The two lowest Pᵉ levels of charges −1, −1, +2 with masses 2, 1, ∞, by a spectral homotopy

Particles 1, 2 and 3 have charges −1, −1, +2 and masses 2, 1, ∞, and move in continuous space. With ħ = 1,
H = p₁²/4 + p₂²/2 − 2/r₁ − 2/r₂ + 1/r₁₂,
where r₁ and r₂ are measured from particle 3.
The Pᵉ sector has L = 1 and even parity. It has no s orbitals, so its continuum starts at E∞ = −1, the 2p energy of the pair (1, 3). Enclose its lowest levels E₁ ≤ E₂, relative to the binding energies Bₖ = E∞ − Eₖ, taking the bound on E₃ from a homotopy.

Bounds and the final ranges are rounded outwards (lower ends down, upper ends up), but Ritz values along the path to the nearest. Gaps, shortfalls and margins come from the printed numbers, unless stated otherwise.

The start. Dropping 1/r₁₂ leaves the hydrogenic H(0), whose lowest Pᵉ levels are at least −1.50000 (2p2p), −1.22223 (2p3p), −1.12500 (2p4p), −1.08000 (2p5p), −1.05556 (2p6p), −1.04082 (2p7p), −1.03125 (2p8p), −1.02470 (2p9p), −1.02000 (2p10p) and −1.01653 (2p11p).

The homotopy. H(t) = H(0) + t × 1/r₁₂ increases with t, so a lower bound on a level holds for all later t. Each step picks a t at which level j is still under the known bound ρ on level j + 1, and bounds level j by Temple's inequality, Eⱼ ≥ ⟨H⟩ − σ²/(ρ − ⟨H⟩), for a function of 120 terms with variance σ². It starts from H(0)'s level 10, and rounds each bound down:
t | known | ⟨H(t)⟩ | σ² | new
0.18 | E₁₀ ≥ −1.01653 | −1.016643 | 1.23e-8 | E₉ ≥ −1.01676
0.35 | E₉ ≥ −1.01676 | −1.016988 | 3.02e-8 | E₈ ≥ −1.01713
0.525 | E₈ ≥ −1.01713 | −1.017314 | 5.00e-8 | E₇ ≥ −1.01759
0.695 | E₇ ≥ −1.01759 | −1.017874 | 7.275e-8 | E₆ ≥ −1.01814
0.87 | E₆ ≥ −1.01814 | −1.018480 | 1.021e-7 | E₅ ≥ −1.01879
1 | E₅ ≥ −1.01879 | −1.021160 | 1.53e-7 | E₄ ≥ −1.02123
1 | E₄ ≥ −1.02123 | −1.033047 | 6.29e-6 | E₃ ≥ −1.03358
So the index falls from 10 to 3, and that level's Ritz value at t = 1 is −1.03356.

The lowest Ritz values along the path, in the homotopy's space of 120 terms:
t | E₁ | E₂ | E₃ | E₄ | E₅
0 | −1.50000 | −1.22222 | −1.12500 | −1.08000 | −1.05556
0.25 | −1.39812 | −1.17429 | −1.09740 | −1.06211 | −1.04303
0.5 | −1.30471 | −1.13131 | −1.07289 | −1.04630 | −1.03199
0.75 | −1.22043 | −1.09351 | −1.05156 | −1.03262 | −1.02249
1 | −1.14634 | −1.06124 | −1.03356 | −1.02116 | −1.01455

Temple and Lehmann. Take the bound on E₃ as ρ = −1.03358. No level lies between E₂ and ρ, so (H − E₂)(H + 1.03358) ≥ 0. Any ψ with ⟨H⟩ < −1.03358 and variance σ² then gives E₂ ≥ ⟨H⟩ − σ²/(−1.03358 − ⟨H⟩). Temple's bound uses the second Rayleigh–Ritz function, and Lehmann's the function that maximizes the right-hand side, among
ψ = AP(Ω) exp(−2r₁ − 0.56r₂) + AP(Ω − 1) exp(−2.3r₁ − 2.3r₂),
where wⱼ = xⱼ + iyⱼ, A = w₁z₂ − z₁w₂, and each P(n) is any polynomial of degree n in r₁, r₂, r₁₂ (absent for n < 0). For φ = A exp(−2r₁ − 0.56r₂), with θᵢ the angle at particle i,
Hφ/φ ≈ −1.1568 − 0.88/r₂ + 1/r₁₂,
[H, r₁₂]φ/φ ≈ −3/r₁₂ + cos θ₁ + 0.56 cos θ₂,
so a factor 1 + (1/3)r₁₂ cancels φ's pole at r₁₂ = 0. The table gives the Ritz upper bound, that function's variance, the two lower bounds, and the gap from Lehmann to Ritz.
Ω | terms | Ritz | σ² | Temple | Lehmann | gap/B₂ | seconds
1 | 5 | −1.031 | 0.0163 | – | – | – | 0.02
2 | 14 | −1.056 | 0.00358 | −1.22 | −1.089 | 0.54 | 0.03
3 | 30 | −1.0606 | 6.79e-4 | −1.086 | −1.0626 | 0.033 | 0.05
4 | 55 | −1.06117 | 1.04e-4 | −1.0650 | −1.06136 | 0.0031 | 0.1
5 | 91 | −1.061233 | 1.155e-5 | −1.06166 | −1.061247 | 2.3e-4 | 0.4
6 | 140 | −1.0612379 | 1.05e-6 | −1.061276 | −1.0612391 | 2.0e-5 | 1
Up to Ω = 1 the Ritz value exceeds −1.03358, so no lower bound is given. At Ω = 2, by the unrounded values, Lehmann gives up about 8.2e-4 in ⟨H⟩ to cut σ² from 0.00358 to 7.31e-4. Interval arithmetic certifies −1.0612391 ≤ E₂ ≤ −1.0612379, and the upper bound gives the scale B₂ ≈ 0.06124.

A certificate of 9 terms:
ψ = (1 − 0.26r₂ + 0.07r₂² − 0.1r₁r₂ + 0.1r₁r₁₂ − 0.011r₂³ + 0.018r₁r₂² − 0.018r₁r₂r₁₂) A exp(−2r₁ − 0.56r₂) + (0.39r₂r₁₂) A exp(−2.3r₁ − 2.3r₂)
has ⟨H⟩ ≈ −1.0600 and σ² ≈ 3.88e-4. Subtracting 3.88e-4/0.02642 gives E₂ ≥ −1.075, which is 0.22 B₂ short of the upper bound. Refitting without each term in turn, with unrounded coefficients, multiplies the shortfall by 3.1, 1.8, 1.8, 2.0, 2.1, 4.8, 1.8, 1.8, 1.2.

Where the slack in E₂ is. By quadrature, each range of the larger distance holds these shares of the Ritz function's probability and variance:
max(r₁, r₂) | probability at Ω = 5 | σ² at Ω = 2 | σ² at Ω = 5
below 0.5 | < 0.1% | 15.4% | 16.6%
0.5 to 2 | 2.5% | 62.5% | 69.1%
2 to 10 | 33.6% | 18.1% | 10.6%
10 to 30 | 63.9% | 4.0% | 3.5%
above 30 | < 0.1% | < 0.1% | 0.2%

Level 1. The lower bound on E₂, rounded down, now serves as ρ = −1.0613, with
ψ = AP(Ω) exp(−2r₁ − 0.91r₂) + AP(Ω − 1) exp(−3.4r₁ − 3.4r₂). Its first term has Hφ/φ ≈ −1.41405 − 0.18/r₂ + 1/r₁₂.
Ω | terms | Ritz | σ² | Temple | Lehmann | gap/B₁ | seconds
0 | 1 | −1.10158 | 0.0297 | −1.84 | −1.84 | 5.0 | 0.01
1 | 5 | −1.13951 | 0.00671 | −1.226 | −1.174 | 0.24 | 0.01
2 | 14 | −1.14561 | 0.00124 | −1.161 | −1.1474 | 0.012 | 0.03
3 | 30 | −1.146258 | 2.25e-4 | −1.1490 | −1.14651 | 0.0017 | 0.06
4 | 55 | −1.146338 | 2.32e-5 | −1.14662 | −1.146358 | 1.4e-4 | 0.1
5 | 91 | −1.1463440 | 2.72e-6 | −1.146376 | −1.1463462 | 1.5e-5 | 0.3
6 | 140 | −1.14634452 | 1.83e-7 | −1.1463467 | −1.14634466 | 9.6e-7 | 0.8
At Ω = 2, by the unrounded values, Lehmann gives up about 8.2e-4 in ⟨H⟩ to cut σ² from 0.00124 to 2.18e-4. So −1.14634466 ≤ E₁ ≤ −1.14634452, and the upper bound gives the scale B₁ ≈ 0.1463.

A certificate of 8 terms:
ψ = (1 + 0.22r₁₂ + 0.045r₂² − 0.068r₁r₂ + 0.067r₁r₁₂ − 0.011r₁₂² + 0.0092r₂³ + 0.0077r₁³) A exp(−2r₁ − 0.91r₂)
has ⟨H⟩ ≈ −1.14584 and σ² ≈ 1.37e-4. Subtracting 1.37e-4/0.08454 gives E₁ ≥ −1.1475, which is 0.0079 B₁ short of the upper bound. Refitted without each term in turn, the shortfall grows by factors of 66, 11, 2.5, 4.2, 4.0, 1.8, 2.3, 1.5.

Uncertified moments of three trial functions for E₁, where a cusp is the mean logarithmic slope of ψ/A at contact:
function | Ritz, Ω = 2 | Lehmann, Ω = 2 | Ritz, Ω = 6
⟨r₁⟩ | 1.293 | 1.297 | 1.290
⟨r₂⟩ | 4.011 | 3.778 | 4.187
⟨r₁₂⟩ | 4.311 | 4.093 | 4.480
⟨1/r₁₂⟩ | 0.2798 | 0.2928 | 0.2739
cusp in r₁ (Kato's value: −2) | −2.015 | −2.006 | −2.000
cusp in r₂ (Kato's value: −1) | −1.591 | −1.046 | −1.004
cusp in r₁₂ (Kato's value: 1/3) | 0.317 | 0.298 | 0.333

What the starting level buys:
start at t = 0 | steps in t | E₃ ≥ | margin over E₂'s upper bound, in B₂
E₃ ≥ −1.125 | none | −1.125 | too low
E₄ ≥ −1.08 | 0.42 | −1.0811 | too low
E₅ ≥ −1.05556 | 0.345, 0.685 | −1.0575 | 0.061
E₆ ≥ −1.04082 | 0.29, 0.575, 0.865 | −1.04342 | 0.29
E₇ ≥ −1.03125 | 0.25, 0.5, 0.745, 0.995 | −1.03435 | 0.44
E₈ ≥ −1.0247 | 0.22, 0.44, 0.655, 0.875, 1 | −1.03361 | 0.45
E₉ ≥ −1.02 | 0.2, 0.39, 0.58, 0.775, 0.97, 1 | −1.03359 | 0.45
E₁₀ ≥ −1.01653 | 0.18, 0.35, 0.525, 0.695, 0.87, 1, 1 | −1.03358 | 0.45
For comparison, Bazley's method, which replaces 1/r₁₂ by the inverse of the matrix of r₁₂ on 10 hydrogenic states, gives E₃ ≥ −1.03449, a margin of 0.44 B₂.

What follows. Far out, particle 2 feels −1/r, so B = 0.5/ν² defines an effective quantum number ν. The last 2 columns show how far each lower bound falls short of the best upper one, divided by that level's scale.
k | Bₖ | ν | H(0) | Lehmann
1 | 0.14634452 to 0.14634466 | 1.848 to 1.849 | 2.4 | 9.6e-7
2 | 0.0612379 to 0.0612391 | 2.857 to 2.858 | 2.6 | 2.0e-5